Anticommutation bounds for the Kitaev–Ising model on a 7-site fragment of the kagome lattice

With Pauli matrices X, Y, Z on 7 sites, H is the sum of
−ZᵢZⱼ + 4XᵢXⱼ on i–j = 1–2, 3–6, 5–7
−ZᵢZⱼ + 4YᵢYⱼ on i–j = 2–5, 3–4
3ZᵢZⱼ on i–j = 1–5, 2–3, 4–6
Bound its lowest eigenvalue E₀.

Bounds, including those on the stars' eigenvalues, are rounded outwards (lower ones down, upper ones up). Percentages come from the printed bounds.

The 13 terms alone give E₀ ≥ −5×1 − 5×4 − 3×3 = −34. If strings P anticommute in pairs, (Σ cP)² = Σ c². Split H into such groups, and add up their minima:
  4X₁X₂ + 4Y₂Y₅ + 3Z₂Z₃ ≥ −√41
  4X₃X₆ + 4Y₃Y₄ + 3Z₄Z₆ ≥ −√41
  4X₅X₇ + 3Z₁Z₅ ≥ −5
  the 5 terms left, one by one, ≥ −5
So E₀ ≥ −5×1 − 2×√41 − 5 ≥ −22.807.

Halving some terms between two groups does better:
  4X₁X₂ + 2Y₂Y₅ + 3Z₂Z₃ ≥ −√29
  4X₃X₆ + 4Y₃Y₄ + 3Z₄Z₆ ≥ −√41
  2X₅X₇ − Z₂Z₅ ≥ −√5
  2X₅X₇ + 2Y₂Y₅ + 3Z₁Z₅ ≥ −√17
  the 4 terms left, one by one, ≥ −4
So E₀ ≥ −4×1 − √29 − √41 − √5 − √17 ≥ −22.148.

Or split H into stars, each with half of each of one site's bonds. Their lowest eigenvalues are at least −3.001 for {1,4,6}, −3.965 for {2,3,5} and −2.5 for {7}, so E₀ ≥ −23.398.

From above, take a stabilizer state with Z₁Z₂ = Z₃Z₆ = Z₅Z₇ = +1 and X₁X₂ = X₃X₆ = X₅X₇ = −1. The other 7 terms average 0, as each anticommutes with one of these (Z₂Z₅ with X₁X₂, Y₂Y₅ with Z₁Z₂, Z₃Z₄ with X₃X₆, Y₃Y₄ with Z₃Z₆, Z₁Z₅ with X₁X₂, Z₂Z₃ with X₁X₂, Z₄Z₆ with X₃X₆). So E₀ ≤ −3×4 − 3×1 = −15.

Diagonalization certifies −18.51082 ≤ E₀ ≤ −18.51081. Relative to that upper bound, the groups are 20% off, the stars 26% and the stabilizer state 19%. A moment bound minimizes ⟨H⟩ requiring only ⟨O†O⟩ ≥ 0, for O in the span of 1 and:
  the 21 single Paulis (39 moments after symmetry): E₀ ≥ −30.334, 64% off
  the 13 terms, knowing only which anticommute (Lovász): E₀ ≥ −21.300, 15% off
  the terms, with their true products (67 moments): E₀ ≥ −19.117, 3.3% off
  + all strings on a site or bond (237 moments): E₀ ≥ −18.587, 0.41% off
  + products of touching terms (351 moments, 0.1 s): E₀ ≥ −18.5126, 0.0097% off
  + products of any two terms (500 moments, 0.2 s): E₀ ≥ −18.51082, <0.001% off

Uncertified means of each type of term:
term | Lovász | last relaxation | a ground state
ZZ on 1–2, 3–6, 5–7 | 0.900 | 0.711 | 0.711
XX | −0.678 | −0.791 | −0.791
ZZ on 2–5, 3–4 | 0.752 | 0.066 | 0.066
YY | −0.457 | −0.492 | −0.492
ZZ on 1–5, 2–3, 4–6 | −0.589 | −0.313 | −0.313